The anatomy of a DQG certificate for SeF, (9e, 6o)

The bond length is set to 1.75 Å. H is the Coulomb Hamiltonian of 9 electrons in the 6 natural orbitals of a ²B₁ CASSCF/def2-SVP solution, with 17 inner orbitals (10 a₁, 1 a₂, 3 b₁, 3 b₂) kept full. This finite model is defined by its integrals in double precision, and its lower bounds say nothing about the continuum.

Orbitals (C2v labels; main atomic weights):
1 (b₂): π; F 2p 65%, Se 4p 34%
2 (b₂): π*; Se 4p 65%, F 2p 34%
3 (b₁): F 2pπ
4 (a₁): σ; F 2p 72%, Se 4p 24%
5 (b₁): Se 4pπ
6 (a₁): σ*; Se 4p 59%, F 2p 20%, non-valence 13%

The determinant Φ with occupations |222210⟩ and unpaired spins up lies at −2498.8466 hartree. E is H's lowest doublet eigenvalue, in millihartree (mEh) from there, and −E will be called the correlation energy. Which spin and symmetry blocks of the D, Q and G conditions carry the lower bound, and which squares hold its slack?

Energy bounds are rounded outwards (lower ones down, upper ones up). The gaps and percentages that follow come from the printed numbers, except the channels' shares in Φ and Ψ, which are rounded to add up to 100%.

⟨H⟩ is linear in the one- and two-electron density matrices (the moments), so its minimum under conditions that every state obeys is a lower bound, here certified in interval arithmetic. The minimizing moments are called the optimum. With annihilators a, occupations n = a†a and their total N, ⟨B†B⟩ ≥ 0 for any linear combination B of monomials aa (D), a†a† (Q) or a†a (G). For aaa (T1) or a†aa (T2), the three-electron terms cancel in ⟨B†B + BB†⟩ ≥ 0. T2′ is ⟨B†B + CC†⟩ ≥ 0, where C is of type a†aa and B adds single annihilators to it. The moments are averaged over the doublet (Φ's and Ψ's below, too), and obey the sum rules ⟨S²⟩ = 3/4 and ⟨X(N − 9)⟩ = 0 for X = 1 or a†a. So the 9 electrons form 12 singlet and 24 triplet pairs, and the 3 holes 3/2 and 3/2. The singlet operators are P(p,q) = (a_p↑a_q↓ + a_q↑a_p↓)/√2, P(p,p) = a_p↑a_p↓ and C(p,q) = (a†_p↑a_q↑ + a†_p↓a_q↓)/√2, and the triplets are represented by R(p,q) = a_p↑a_q↑ and M(p,q) = a†_p↑a_q↓. Each condition thus splits into a singlet and a triplet channel, which are matrices with a row for each operator.

Full CI (18 ²B₁ functions) gives a state Ψ with the leading weights |222210⟩ 0.977, |222012⟩ 0.016, |221121⟩ 0.0056, |221022⟩ 0.00047, |222111⟩ 0.00033, |202212⟩ 0.00024 and occupations 2.000, 2.000, 1.993, 1.960, 1.006, 0.041. Ψ proves E ≤ −34.5887 and is numerically exact, so a lower bound's gap to that is its own slack. DQG gives E ≥ −35.780 in 0.04 s, a gap of 1.1913 mEh, or 3.4% of the correlation energy.

The multipliers found write H − L = Σ w B†B, with L the bound and w ≥ 0 in mEh, up to the sum rules and the spin average. So in Φ the squares add up to −L = 35.78 mEh. These are the largest, with the leading terms of each normalized B (all such details are uncertified).
block | terms of B that annihilate Φ | its other terms | w | ⟨B†B⟩ in Φ | product
G singlet A₁ | 0.86 C(4,6) + 0.24 C(3,5) − 0.17 C(1,2) + … | −0.25 C(5,5) + 0.13 C(3,3) − 0.13 C(2,2) + 0.13 C(6,4) + 0.12 C(4,4) + … | 1131 | 0.020 | 22.6
G triplet A₁ | 0.94 M(4,6) + 0.29 M(6,6) + … | −0.12 M(6,4) + 0.04 M(5,5) − 0.02 M(5,3) | 400 | 0.016 | 6.40
Q singlet A₁ | 0.94 P†(4,4) − 0.21 P†(3,3) + … | 0.12 P†(6,6) | 151 | 0.013 | 1.96
G triplet B₁ | 0.98 M(3,6) − 0.15 M(3,4) + … | −0.06 M(5,4) − 0.02 M(6,3) | 646 | 0.0021 | 1.36
That is 90% of the sum.

In Ψ they add up to the gap, and the bound would be exact if every B annihilated Ψ. These are the largest there.
block | terms of B that annihilate Φ | its other terms | w | ⟨B†B⟩ in Ψ | product
G triplet A₁ | 0.94 M(4,6) + 0.29 M(6,6) + … | −0.12 M(6,4) + 0.04 M(5,5) − 0.02 M(5,3) | 400 | 0.00055 | 0.220
G singlet A₁ | 0.86 C(4,6) + 0.24 C(3,5) − 0.17 C(1,2) + … | −0.25 C(5,5) + 0.13 C(3,3) − 0.13 C(2,2) + 0.13 C(6,4) + 0.12 C(4,4) + … | 1131 | 0.00018 | 0.204
G singlet B₁ | 0.85 C(3,4) + 0.53 C(5,6) + … | −0.04 C(5,4) | 225 | 0.00050 | 0.113
Q singlet A₁ | 0.60 P†(1,2) + 0.52 P†(5,5) + 0.50 P†(2,2) + … | 0.04 P†(6,6) | 321 | 0.00034 | 0.109
That is 54% of the sum.

Each channel's share of those two sums, over all its squares before rounding, and the bound without it:
channel | rows | in Φ | in Ψ | E ≥ without it | factor on the gap
D singlet | 21 | 2% | 5% | −36.140 | ×1.30
D triplet | 15 | < 1% | < 1% | −35.780 | ×1.00
Q singlet | 21 | 12% | 20% | −55.4 | ×17.5
Q triplet | 15 | 1% | 12% | −37.23 | ×2.22
G singlet | 36 | 63% | 29% | −70.4 | ×30.1
G triplet | 36 | 22% | 34% | −36.83 | ×1.88

Without the G singlet, the optimum violates G, for example on orbitals 3 [F 2pπ], 4 [σ], 5 [Se 4pπ] and 6 [σ*]. Take B₁ = a†₆↓a₄↓, B₂ = a†₅↑a₃↑ and B₃ = a†₄↑a₆↑.
rounded mean of | Ψ | optimum
B₁†B₁ = n₄↓(1−n₆↓) = n₄↓ − n₄↓n₆↓ | 0.979 | 0.958
B₂†B₂ = n₃↑(1−n₅↑) = n₃↑ − n₃↑n₅↑ | 0.497 | 0.464
B₃†B₃ = (1−n₄↑)n₆↑ = n₆↑ − n₄↑n₆↑ | 0.020 | 0.041
B₁†B₂ = a†₄↓a₆↓a†₅↑a₃↑ = −a†₄↓a†₅↑a₆↓a₃↑ | 0.003 | 0.003
B₁†B₃ = a†₄↓a₆↓a†₄↑a₆↑ = a†₄↑a†₄↓a₆↓a₆↑ | −0.126 | −0.198
B₂†B₃ = a†₃↑a₅↑a†₄↑a₆↑ = a†₃↑a†₄↑a₆↑a₅↑ | −0.024 | −0.097
For B = B₁ + B₂ + 4B₃, the last column gives ⟨B†B⟩ = 0.958 + 0.464 + 16×0.041 + 2×0.003 − 8×0.198 − 8×0.097 = −0.276, against 0.602 in Ψ.

Without the Q singlet, the optimum violates Q, for example on orbitals 2 [π*] and 5 [Se 4pπ]. Take B₁ = a†₂↑a†₂↓ and B₂ = a†₅↑a†₅↓.
rounded mean of | Ψ | optimum
B₁†B₁ = (1−n₂↑)(1−n₂↓) = 1 − n₂↑ − n₂↓ + n₂↑n₂↓ | 0.000 | −0.043
B₂†B₂ = (1−n₅↑)(1−n₅↓) = 1 − n₅↑ − n₅↓ + n₅↑n₅↓ | 0.000 | −0.050
B₁†B₂ = a₂↓a₂↑a†₅↑a†₅↓ = a†₅↑a†₅↓a₂↓a₂↑ | 0.000 | −0.163
The last column's −0.050 for B₂ is already impossible, and the cross term makes it worse. For B = B₁ + B₂, ⟨B†B⟩ = −0.043 − 0.050 − 2×0.163 = −0.419, against 0.000 in Ψ.

Without the Q triplet, the optimum violates Q, for example on orbitals 1 [π], 2 [π*] and 5 [Se 4pπ]. Take B₁ = a†₂↑a†₅↑ and B₂ = a†₁↑a†₅↑.
rounded mean of | Ψ | optimum
B₁†B₁ = (1−n₂↑)(1−n₅↑) = 1 − n₂↑ − n₅↑ + n₂↑n₅↑ | 0.0001 | −0.0002
B₂†B₂ = (1−n₁↑)(1−n₅↑) = 1 − n₁↑ − n₅↑ + n₁↑n₅↑ | 0.0001 | −0.0004
B₁†B₂ = −(1 − n₅↑)a†₁↑a₂↑ | 0.0000 | −0.0014
The last column's −0.0004 for B₂ is already impossible, and the cross term makes it worse. For B = B₁ + B₂, ⟨B†B⟩ = −0.0002 − 0.0004 − 2×0.0014 = −0.0034, against 0.0002 in Ψ.

Without the G triplet, the optimum violates G, for example on orbitals 4 [σ] and 6 [σ*]. Take B₁ = a†₄↑a₄↓ and B₂ = a†₆↑a₆↓.
rounded mean of | Ψ | optimum
B₁†B₁ = (1−n₄↑)n₄↓ = n₄↓ − n₄↑n₄↓ | 0.0030 | 0.0011
B₂†B₂ = (1−n₆↑)n₆↓ = n₆↓ − n₆↑n₆↓ | 0.0030 | −0.0007
B₁†B₂ = a†₄↓a₄↑a†₆↑a₆↓ = a†₄↓a†₆↑a₆↓a₄↑ | −0.0027 | −0.0037
The last column's −0.0007 for B₂ is already impossible, and the cross term makes it worse. For B = B₁ + B₂, ⟨B†B⟩ = 0.0011 − 0.0007 − 2×0.0037 = −0.0070, against 0.0006 in Ψ.

Without the D singlet, the optimum violates D, for example on orbitals 5 [Se 4pπ] and 6 [σ*]. Take B₁ = a₆↓a₆↑ and B₂ = a₅↓a₅↑.
rounded mean of | Ψ | optimum
B₁†B₁ = n₆↑n₆↓ | 0.017 | 0.020
B₂†B₂ = n₅↑n₅↓ | 0.006 | 0.009
B₁†B₂ = a†₆↑a†₆↓a₅↓a₅↑ | 0.000 | −0.027
In the last column the cross term's size exceeds the Cauchy–Schwarz limit √(0.020×0.009) = 0.013. For B = B₁ + B₂, ⟨B†B⟩ = 0.020 + 0.009 − 2×0.027 = −0.025, against 0.023 in Ψ.

Dropping a single symmetry block of G gives these lower bounds, and factors on the gap.
symmetry | rows | singlet | triplet
A₁ | 12 | −70.4 (×30.1) | −36.83 (×1.88)
A₂ | 8 | −35.780 (×1.00) | −35.780 (×1.00)
B₁ | 8 | −35.988 (×1.17) | −35.933 (×1.13)
B₂ | 8 | −35.835 (×1.05) | −35.828 (×1.04)

Adding three-index channels to DQG, one at a time:
added | rows | E ≥ | gap closed | seconds
T1 doublet | 70 | −35.239 | 45% | 0.06
T1 quartet | 20 | −35.780 | 0% | 0.05
T2′ doublet | 222 | −34.6062 | 99% | 0.2
T2′ quartet | 90 | −35.082 | 59% | 0.07
all four | 402 | −34.6062 | 99% | 0.3